A donor at the centre of a square quantum well

An electron between hard walls at z = 0 and 1.5 has H = ½p² − 1/r, with r measured from z = 0.75 on the axis, in effective atomic units. In the continuum, enclose E, the third level with L_z = 0 that is even about the midplane, measured from (2/9)π².

Bounds are rounded outwards (lower ones down, upper ones up), with the costs Δ rounded down, and θ and the lowest K up. Percentages come from the printed bounds, and the one after “at most” is rounded up.

With ρ the distance in the plane, 1/r ≤ 1/ρ gives the two-dimensional level n = 5/2, E ≥ −2/25.

Subband n is sin(nπz/1.5). The next six subbands of even parity, 3, 5, 7, 9, 11 and 13, cost 8, 24, 48, 80, 120 and 168 times (2/9)π² more than the lowest, or at least Δ = 17.5, 52.6, 105, 175, 263 and 368. Hydrogen's ground state gives ⟨1/r⟩ ≤ √(2⟨K⟩) for the whole kinetic energy K. The ratio of that bound to K's excess over the threshold falls as K grows. So in the higher subbands it is greatest at their lowest K, about 19.8, where it's √39.6/17.5 ≤ θ = 0.36. So 0.64Δ is left after the attraction. Let V(ρ) be the elements of 1/r from the lowest subband, with V₁ the diagonal one. Keeping that subband alone, the planar well of depth V₁ bounds E from above. Completing a square with each higher subband's remaining cost gives the deeper well W = V₁ + ΣV²/(0.64Δ), which bounds it from below. The table shows three of the V. Its W sums five, unrounded, and charges the rest of the variance to the sixth Δ.
ρ | 1/ρ | V₁ | V to 3 | V to 5 | V to 7 | variance of 1/r | W | 1/ρ + 0.0001
0.06 | 16.7 | 6.44 | −3.3 | 2.0 | −1.4 | 19 | 7.60 | 16.7
0.1 | 10.0 | 5.15 | −2.2 | 1.1 | −0.63 | 6.7 | 5.63 | 10.0
0.2 | 5.00 | 3.51 | −1.0 | 0.29 | −0.12 | 1.1 | 3.61 | 5.00
0.5 | 2.00 | 1.80 | −0.20 | 0.0030 | −0.0051 | 0.039 | 1.80 | 2.00
0.9 | 1.11 | 1.07 | −0.047 | −0.0048 | −0.0018 | 0.0023 | 1.07 | 1.11
2 | 0.500 | 0.496 | −0.0051 | −8.4e-4 | −2.9e-4 | 2.7e-5 | 0.496 | 0.500
4 | 0.250 | 0.249 | −6.6e-4 | −1.2e-4 | −4.1e-5 | 4.5e-7 | 0.249 | 0.250
7 | 0.143 | 0.143 | −1.2e-4 | −2.3e-5 | −8.0e-6 | 1.6e-8 | 0.143 | 0.143
10 | 0.100 | 0.100 | −4.3e-5 | −7.9e-6 | −2.7e-6 | 1.9e-9 | 0.100 | 0.100
30 | 0.0333 | 0.0333 | −1.6e-6 | −2.9e-7 | −1.0e-7 | 2.6e-12 | 0.0333 | 0.0334
The last column is proved to exceed W, so E ≥ −0.0001 − 1²/(2·2.5²) ≥ −0.0801, which gains nothing. The mean squared separation along z is 2.25·(1/12 − 0.5/π²) ≈ 0.0735, so far out V₁ ≈ 1/ρ − 0.0368/ρ³.

Fine staircases put V₁'s level between −0.069255 and −0.069102, so E ≤ −0.069102. All the V² add up to the variance of 1/r in the lowest subband, so W's sum can stop after a few terms, with the remainder charged to the next Δ:
terms | next Δ | lower | gap/binding | seconds
0 | 17.5 | −0.070608 | 2.2% | 0.9
1 | 52.6 | −0.070142 | 1.5% | 0.9
2 | 105 | −0.070065 | 1.4% | 0.8
3 | 175 | −0.070043 | 1.4% | 0.7
5 | 368 | −0.070029 | 1.3% | 0.7
So one subband misses at most 1.4% of the binding energy, which is taken at the upper bound. The staircases' own error is 17% of the last gap.

The one-subband state has ⟨ρ⟩ ≈ 11.0 and ⟨V₁⟩ ≈ 0.132, and ⟨V²⟩/Δ is 0.0072/17.5 ≈ 4.1e-4 for 3, 0.0022/52.6 ≈ 4.2e-5 for 5, 0.0011/105 ≈ 1.0e-5 for 7, 6.7e-4/175 ≈ 3.8e-6 for 9 and 4.5e-4/263 ≈ 1.7e-6 for 11 (uncertified).

Moving the donor (at the centre only odd n couple):
its z | θ | lower | upper | gap/binding
0.75 | 0.36 | −0.070029 | −0.069102 | 1.3%
0.5625 | 0.64 | −0.07082 | −0.06795 | 4.2%
0.375 | 0.64 | −0.06850 | −0.06502 | 5.4%
0.1875 | 0.64 | −0.06322 | −0.06148 | 2.8%
0 | 0.64 | −0.059017 | −0.058369 | 1.1%
−0.375 | 0.64 | −0.054025 | −0.053791 | 0.44%